The third D level of three bosons on a centre of charge 10, by projecting the repulsion

Three identical spinless bosons of unit mass and charge −1 move around a fixed charge Z = 10. In the continuum and in atomic units, H = Σᵢ(pᵢ²/2 − 10/rᵢ) + Σᵢ<ⱼ 1/rᵢⱼ. The sector D has L = 2 and even parity, with multiplets at E₁ ≤ E₂ ≤ …. Enclose E₃.

Bounds and ranges are rounded outwards (lower ends down, upper ends up), with the blocks' levels rounded down. The shares kept and each step's gap come from the printed numbers.

Without repulsion the orbitals lie at −50/n², and D begins with 1s²3d at −105.556; 1s²4d at −103.125; 1s²5d at −102; 1s²6d at −101.389. So E₃ ≥ −102. As Z → ∞ the third level becomes 1s²5d. The hydrogenic Slater integrals of 1s²5d, in units of Z, are F⁰ = 5/8 for 1s²; F⁰ = 402821/10077696, G² = 99875/272097792 for 1s5d.

For a projector P on pair functions, Cauchy–Schwarz gives 1/r₁₂ ≥ P(P r₁₂ P)⁻¹P (Bazley). With a single function this replaces ⟨1/r₁₂⟩ by 1/⟨r₁₂⟩. At Z = 10 the three pairs of 1s²5d D are:
pair | number | ⟨1/r₁₂⟩ | ⟨r₁₂⟩ | share kept
1s² S | 1 | F⁰ = 6.250 | 0.2188 | 73%
1s5d D | 2 | F⁰ + G²/5 = 0.4004 | 3.454 | 72%
Summed over pairs, that keeps 5.15 of a repulsion of 7.05.

Let P cover all pairs from 1s, 3d–5d, so that a boson outside this set feels no repulsion. Lower all omitted orbitals of each l to the first of them, written for instance ≥6d (Fox). This comparison Hamiltonian splits into blocks. The inner block, with all three in the set, has 35 states, starting at −99.055, −97.481 and −96.726. The others have infinitely degenerate levels. Here are the lowest few, one for each symmetry of the core, which is named by its largest component:
1s² S + ≥6d: −95.429 − 50/36 ≥ −96.818
1s + ≥2p, ≥2p: −50.000 − 50/4 − 50/4 ≥ −75.000
The first undercuts −96.726, so E₃ ≥ −96.818.

Next we add hydrogenic shells or compact orbitals r^(l+j) exp(−20r), j = 0, 1, …, whose one-boson levels are also replaced by lower bounds. Compact (1,1) means one s and one p in all. At each step E₃ lies above the lesser of the two block columns, and below full CI in the same orbitals, all verified in interval arithmetic. Gaps are relative to 6.826, the best CI energy's rise above −102, and times leave out the integrals and the other moves.
step | added | states | inner block's third level | lowest other block | CI | gap | seconds | other moves tried, and their gaps
1 | 1s, 3d–5d | 35 | −96.726 | S + ≥6d at −96.818 | −94.661 | 32% | 0.07 | –
2 | compact (1,1) | 55 | −95.681 | S + ≥6d at −95.773 | −94.727 | 15% | 0.04 | 6d: 25%
3 | 6d | 102 | −95.696 | S + ≥7d at −95.405 | −95.069 | 9.2% | 0.03 | compact (2,2,1): 10%
4 | compact (2,2,1) | 234 | −95.433 | S + ≥7d at −95.142 | −95.135 | 4.4% | 0.1 | 7d: 9.1%
5 | compact (3,3,2,1) | 542 | −95.359 | S + ≥7d at −95.069 | −95.154 | 3.0% | 0.1 | 7d: 4.2%; 4f: 4.4%
6 | compact (5,4,3,2) | 1176 | −95.324 | S + ≥7d at −95.036 | −95.161 | 2.4% | 0.2 | 7d: 2.9%; 4f: 3.0%
7 | compact (7,6,5,4,3) | 4597 | −95.284 | S + ≥7d at −95.003 | −95.165 | 1.7% | 0.7 | 7d: 2.2%; 4f: 2.4%
8 | 7d | 5254 | −95.280 | S + ≥8d at −94.764 | −95.171 | 1.6% | 0.9 | 4f: 1.7%
9 | 8d | 5979 | −95.278 | S + ≥9d at −94.600 | −95.174 | 1.5% | 0.8 | 4f: 1.6%
Step 3 moves the limiting block's ≥6d to ≥7d, worth 50(1/36 − 1/49) = 0.368, and the bound, now set by the inner block, gains 0.077. Thus −95.278 ≤ E₃ ≤ −95.174, from step 9.

These diagnostics are uncertified, and use unrounded values. The last CI state's repulsion of 6.57 comes mainly from the pair symmetries below. The fourth column is the share that the projection misses in each step's own CI state. The last is how far the third inner level, whichever state that then is, falls if this symmetry's repulsion is dropped.
symmetry | pairs | repulsion | missed at steps 1–9 | fall
S | 1.00 | 5.94 | 27%, 6.5%, 6.5%, 3.2%, 2.3%, 1.8%, 1.3%, 1.3%, 1.3% | 6.02
D | 2.00 | 0.632 | 29%, 29%, 5.8%, 5.1%, 3.8%, 2.7%, 1.1%, 0.94%, 0.85% | 0.704
In all 0.080 is missed, 93% of it in S pairs, against a last gap of 0.104. Traces aside, the CI state (in brackets, the inner block's) has 2.000 (2.000) s and 1.000 (1.000) d bosons, and in unscreened orbitals it includes 55% (65%) 1s²5d, 34% (24%) 1s²6d, 7.7% (7.4%) 1s²4d and 1.2% (1.0%) 1s²3d.

The D continuum starts at the lowest S level of two bosons, which a separate calculation puts in [−93.91, −93.90]. So E₃ is bound by 1.26 to 1.38. Step 9's other eigenvalues put E₁ in [−97.560, −97.453] and E₂ in [−96.001, −95.894]. With the inner block's next level in place of its third, the lower bound on E₄ first clears −95.174 at step 4, with −95.142, and reaches −94.884 at step 9, which proves E₄ − E₃ ≥ 0.290.

Beyond first order, Δ = E₃ + (51/50)Z² − 0.70509Z lies in [−0.329, −0.224]. Projection and CI at other charges give:
Z = 6 (1s, 3d–8d + 25 compact): E₃ in [−32.769, −32.724], Δ in [−0.280, −0.234]
Z = 18 (1s, 3d–9d + 25 compact): E₃ in [−318.222, −318.000], Δ in [−0.434, −0.211]